Two bosons in a triple well, in one dimension

Two bosons (ħ = m = 1) move in the continuum on the whole line, in the potential v(x) = −2/cosh²(x + 2) − 2.5/cosh²(x) − 2/cosh²(x − 2). They have the Gaussian repulsion w(r) = 0.5 exp(−r²). E is the lowest level, and E′ the second level.

Bounds, including those on v, orbital energies and Onsager's cost, are rounded outwards (lower ones down, upper ones up). Gaps come from the printed numbers.

Cutting the line at ±8 with Neumann conditions can only lower E, and v ≥ −0.001 outside. With one or two particles out there, their repulsion dropped and the rest bounded as below, the energy is at least −2.163 − 0.001 = −2.164 or −2 × 0.001 = −0.002. So a lower bound for |x| < 8 holds on the whole line, up to −2.164.

Inside the cuts, orbitals 1 to 4 have energies of at least −2.163, −1.596, −1.196, −0.444. Dropping w gives E ≥ −2 × 2.163 = −4.326.

Onsager: w is positive definite, so the two particles with countercharges 0.3, 1.1 and 0.3 at −2, 0 and 2 have energy ≥ 0, self-terms included. In place of their repulsion, v gains 0.3w(|x + 2|) + 1.1w(|x|) + 0.3w(|x − 2|), at a cost of ½(2 + 0.3² + 1.1² + 0.3²)w(0) + 0.66w(2) + 0.09w(4) ≤ 0.854. The new levels inside the cuts give E ≥ −2 × 1.795 − 0.854 = −4.444, worse than dropping w.

A preliminary trial state gives E ≤ −4.1. Bazley's inequality w ≥ P[P(w + c)⁻¹P]⁻¹P − c holds for any projection P and shift c > 0. If P keeps the orbital products with energy under the cutoff −4.1 + c, all others stay at or above −4.1, and a finite matrix gives the bound. For the orbitals (1,1) alone, ⟨w⟩ ≈ 0.243 would become 1/1.1017 − 0.7 ≈ 0.208 at c = 0.7. The cutoff −3.4 keeps (1,1) and (1,2), where 1/(w + 0.7) ≈ [[1.102, 0], [0, 1.168]]. From unrounded entries and orbital energies, H becomes [[−4.117, 0], [0, −3.601]], which gives −4.117. The best trial state's main configurations in the first eight orbitals have these uncertified weights.
orbitals | energy | in that matrix's lowest state | in the best trial state
(1,1) | −2 × 2.163 = −4.326 | 1.0000 | 0.9790
(1,3) | −2.163 − 1.196 = −3.359 | left out | 0.0137
(2,2) | −2 × 1.596 = −3.192 | left out | 0.0052
(3,3) | −2 × 1.196 = −2.392 | left out | 0.0009
(2,4) | −1.596 − 0.444 = −2.040 | left out | 0.0006
all others | – | under 0.0005 | 0.0006

Rayleigh–Ritz with walls at ±8 gives upper bounds, and gaps are relative to w's effect, 0.222.
c | cutoff | Neumann states | lower | upper | gap | time
0.7 | −3.4 | 2 | −4.117 | −4.081 | 16% | 20 ms
1.5 | −2.6 | 6 | −4.1077 | −4.0995 | 3.7% | 20 ms
3 | −1.1 | 21 | −4.1050 | −4.1031 | 0.86% | 20 ms
5 | 0.9 | 60 | −4.10457 | −4.10428 | 0.13% | 30 ms
10 | 5.9 | 170 | −4.104499 | −4.104486 | 0.0059% | 50 ms
So −4.104499 ≤ E ≤ −4.104486. Removing one particle leaves one particle in [−2.16233, −2.16232], costing 1.942156 to 1.942179.

The same method encloses the other states.
state | bound without w (inside the cuts) | main orbitals and weight | lower | upper | minus E
second level | −3.759 | (1,2), 98% | −3.5896828 | −3.5896790 | [0.5148032, 0.5148200]
third level | −3.359 | (1,3), 84% | −3.2206874 | −3.2206859 | [0.8837986, 0.8838131]

Other repulsions give:
w | E | E′ − E
0.05 exp(−r²) | [−4.30056, −4.30054] | [0.56177, 0.56180]
0.125 exp(−r²) | [−4.26524, −4.26523] | [0.55378, 0.55380]
0.25 exp(−r²) | [−4.20866, −4.20864] | [0.54049, 0.54052]
0.75 exp(−r²) | [−4.01291, −4.01290] | [0.49140, 0.49142]